Weighted cluster bounds for the Hubbard model on the Cairo pentagonal lattice at n = 5/4

Spin-½ electrons move on an infinite two-dimensional lattice with sites A, B, C, D, E and F in each cell. Each cell's bonds, with the far end's cell offset in brackets, are of two types:
  α: A–C, A–E, B–D, B–E, B–F(1,0), D–A(1,0), B–C(0,1), F–A(0,1)
  β: C–D, E–F
Coordination numbers are 4 for A and B, and 3 for C, D, E and F.

  H = −Σ_bonds t T_ij + Σ_sites U d_i,

with T_ij = Σ_σ (c†_iσ c_jσ + h.c.), n_i = n_i↑ + n_i↓ and d_i = n_i↑ n_i↓. Here t = 1 and U = 6. There are n = 5/4 electrons per site, or 15/2 per cell, and e is the ground-state energy per site. How well do clusters of 2 to 8 sites, and stars, bound e from below?

Bounds are rounded outwards (lower ones down, upper ones up), and levels are rounded down unless marked “about”. Unless stated otherwise, gaps and percentages come from the printed numbers.

Single bonds. Sharing each site's terms equally among its bonds writes H − μ Σ n_i, with μ = 7.1, as a sum of two-site operators h.
  α, 8 per cell (1 = A, 2 = C): h = −T_12 + 1.5 d_1 + 2 d_2 − 1.775 n_1 − (71/30) n_2. Its covalent and two ionic singlets form [[−497/120, −√2, −√2], [−√2, −2.05, 0], [−√2, 0, −41/15]]. With N = 0 to 4 electrons the lowest levels are 0, −3.1137, −5.4612, −5.4636 and −287/60.
  β, 2 per cell (1 = C, 2 = D): h = −T_12 + 2(d_1 + d_2) − (71/30)(n_1 + n_2). Its covalent and even ionic singlets form [[−71/15, −2], [−2, −41/15]]. The levels are 0, −101/30, −56/15 − √5 ≥ −5.9695, −6.1 and −82/15.
A cell has ⟨Σ n_i⟩ = 7.5, so e ≥ [8 × (−5.4636) + 2 × (−6.1) + 7.1 × 7.5]/6 ≥ −0.4432.

Stars. Give each site its own terms, with μ = 5, and half of each of its bonds. Its neighbours then enter through a single orbital 2, with hopping ½√(Σt²).
  A and B: Σt² = 4 × 1², so h = −T_12 + 6 d_1 − 5 n_1, with lowest levels 0, −2.5 − 0.5√29 ≥ −5.1926, −6.2217, −4.5 − 0.5√5 ≥ −5.6181 and −4 for N = 0 to 4.
  C, D, E and F: Σt² = 3 × 1², so h = −√0.75 T_12 + 6 d_1 − 5 n_1, with lowest levels 0, −2.5 − √7 ≥ −5.1458, −6, −5.5 and −4 for N = 0 to 4.
So e ≥ [2 × (−6.2217) + 4 × (−6.0000) + 5 × 7.5]/6 = 0.1761.

Upper bounds come from trial states. Uncorrelated sites, filled at random so as to minimize just the on-site terms, have energy 1.5. A Hartree–Fock state (local spins up to 0.31, a net spin of 0.04 per site) gives e ≤ 0.7332. Separate strips holding 9/10 of the bonds, in matrix-product states of bond dimension 120, give e ≤ 0.5829. A gap is the distance from a lower bound to 0.5829, relative to the energy 1.5 − 0.5829 = 0.9171 gained over the uncorrelated sites.

Anderson's clusters. Averaging a ground state over the lattice's symmetries keeps its energy and gives equivalent terms equal means. The equivalent sites are A ~ B and C ~ D ~ E ~ F. So if a cluster operator h has the same total coefficient, for each type of term, as one cell of H − μ Σ n_i, then 6e − 7.5μ = ⟨h⟩, which is at least the lowest level λ of h over all sectors of particle number and Sᶻ. Each bound has its own best μ, and a cluster's means refer to a mixture of the lowest states of h with the right density. The table gives the lower bound on e when each total is shared equally, and when the shares are optimized. Sites are named by position, so B10 is site B of cell (1,0).
row | sites | shape | bonds | largest sector | equal weights | optimized | gap | seconds
(a) | A00 C00 D00 | path | 1α 1β | 9 | −0.4854 | −0.2891 | 95% | <0.1
(b) | A00 C00 D00 E00 | path | 2α 1β | 36 | −0.1129 | −0.0573 | 70% | <0.1
(c) | A00 B00 E00 F00 | star | 2α 1β | 36 | −0.0490 | 0.0995 | 53% | <0.1
(d) | A00 B00 C00 D00 E00 | 5-ring | 4α 1β | 100 | 0.0511 | 0.0517 | 58% | <0.1
(e) | A00 B00 C00 D00 A10 | tree | 3α 1β | 100 | −0.0073 | 0.1017 | 52% | 0.1
(f) | A00 B00 C00 D00 E00 F00 | 5-ring, one dangling site | 4α 2β | 400 | 0.0650 | 0.1842 | 43% | 0.2
(g) | B00 A01 B01 C01 D01 A11 | tree | 4α 1β | 400 | 0.1180 | 0.1180 | 51% | 0.1
(h) | A00 B00 C00 D00 E00 F00 C01 | 5-ring, two dangling sites | 5α 2β | 1225 | 0.1469 | 0.2391 | 37% | 1
(i) | A00 B00 D00 E00 F00 C01 F10 | tree | 5α 1β | 1225 | 0.1646 | 0.3027 | 31% | 0.8
(j) | B00 D00 A10 B10 E10 F10 A11 C11 | two 5-rings | 8α 1β | 4900 | 0.1399 | 0.2212 | 39% | 3
(k) | B00 C00 D00 A10 B10 E10 F10 A11 | 5-ring, three dangling sites | 6α 2β | 4900 | 0.1508 | 0.2196 | 40% | 7
With equal weights (j) and (k) each lose to some smaller cluster. Optimized, (f) with 6 sites beats every equal-weight row. At equal size, optimized (e) beats (d) and (i) beats (h) despite having fewer bonds.

Number the sites as listed, from 1. Row (a) has bonds α 12, β 23. Its optimized weights, at μ = 6, round to
  h = −8 T_12 − 2 T_23 + 12 d_1 + 21.85 d_2 + 2.15 d_3 − 12 n_1 − 23.02 n_2 − 0.98 n_3.
With 0, 1, 2, … electrons the lowest levels are about 0.00, −27.34, −45.28, −46.731, −46.735, −43.73, −36.00. The proved minimum gives e ≥ [−46.7355 + 6 × 7.5]/6 ≥ −0.2893. A separate certificate, not shown, has less rounded coefficients, and its own minimum over all particle numbers gives −0.2891.

Row (e) has bonds α 13 24 45, β 34. Its optimized weights, at μ = 4.81, round to
  h = −0.25 T_13 − 7.75(T_24 + T_45)/2 − 2 T_34 + 0.54 d_1 + 11.46(d_2 + d_5)/2 + 1.22 d_3 + 22.78 d_4 − 0.59 n_1 − 9.03(n_2 + n_5)/2 − 1.1 n_3 − 18.14 n_4.
The levels are about 0.00, −20.26, −29.57, −33.28, −34.65, −35.36, −35.469, −35.461, −35.19, −30.69, −21.72. The proved minimum gives e ≥ [−35.4690 + 4.81 × 7.5]/6 = 0.1010. A separate certificate with less rounded coefficients gives 0.1017.

Row (f) has bonds α 13 15 24 25, β 34 56. Its optimized weights, at μ = 5.47, round to
  h = −1.74(T_13 + T_24)/2 − 6.26(T_15 + T_25)/2 − 0.07 T_34 − 1.93 T_56 + 12(d_1 + d_2)/2 + 3.22(d_3 + d_4)/2 + 18.82 d_5 + 1.96 d_6 − 10.94(n_1 + n_2)/2 − 3.37(n_3 + n_4)/2 − 16.85 n_5 − 1.66 n_6.
The levels are about 0.00, −18.57, −27.99, −32.94, −35.57, −37.57, −39.34, −39.916, −39.925, −39.70, −39.07, −35.80, −29.64. The proved minimum gives e ≥ [−39.9249 + 5.47 × 7.5]/6 ≥ 0.1833. A separate certificate with less rounded coefficients gives 0.1842.

Row (i) has bonds α 14 23 24 26 27, β 45. In its certificate, at μ = 5.16, h is the sum over rows of the coefficient times the average of the operators.
operators | equal share | mean at equal shares (uncertified) | optimized coefficient, rounded
T_ij on α bonds, total −8:
  T_14 | 1/5 | 1.08 | −1.04
  T_23, T_26, T_27 | 3/5 | 0.95 | −3.98
  T_24 | 1/5 | 0.58 | −2.98
d_i on A and B, total 12:
  d_1 | 1/2 | 0.34 | 1.03
  d_2 | 1/2 | 0.31 | 10.97
d_i on C, D, E and F, total 24:
  d_3, d_6, d_7 | 3/5 | 0.28 | 4.4
  d_4 | 1/5 | 0.28 | 14.92
  d_5 | 1/5 | 0.34 | 4.68
n_i on A and B, total −10.32:
  n_1 | 1/2 | 1.32 | −0.61
  n_2 | 1/2 | 1.21 | −9.71
n_i on C, D, E and F, total −20.64:
  n_3, n_6, n_7 | 3/5 | 1.25 | −3.6
  n_4 | 1/5 | 1.16 | −13.02
  n_5 | 1/5 | 1.29 | −4.02
The terms that leave no choice add −2 T_45.
The levels are about 0.00, −15.19, −26.18, −30.63, −33.75, −34.83, −35.90, −36.75, −36.882, −36.884, −36.80, −35.95, −34.86, −31.51, −25.92. The proved minimum gives e ≥ [−36.8842 + 5.16 × 7.5]/6 ≥ 0.3026. A separate certificate with less rounded coefficients gives 0.3027. Equal weights let ⟨T_14⟩ exceed ⟨T_24⟩ by 0.50, and the optimum brings both to about 0.85.

Reweighting (i) gains 0.1381, or 33% of its gap at equal weights. By the unrounded bounds of separate runs, reweighting only T_ij gives 20% of that gain, only n_i gives 6% and only d_i gives 3%. Reweighting all but T_ij gives 52%, all but n_i gives 23% and all but d_i gives 26%.

The gap 0.2802 of (i) splits among the terms of H by the difference of their uncertified means:
term | coefficient per site | mean in the bound | in the best trial state | part of the gap
T_ij on α bonds | −4/3 | 0.850 | 0.663 | 0.249
T_ij on β bonds | −1/3 | 1.069 | 0.874 | 0.065
d_i on A and B | 2 | 0.318 | 0.309 | −0.018
d_i on C, D, E and F | 4 | 0.289 | 0.285 | −0.016

Result: 0.3027 ≤ e ≤ 0.5829, a gap of 31%. The lower bound comes from the separate certificate for row (i). The best mean-field energy found, 0.7332, is too high by 0.1503 to 0.4305.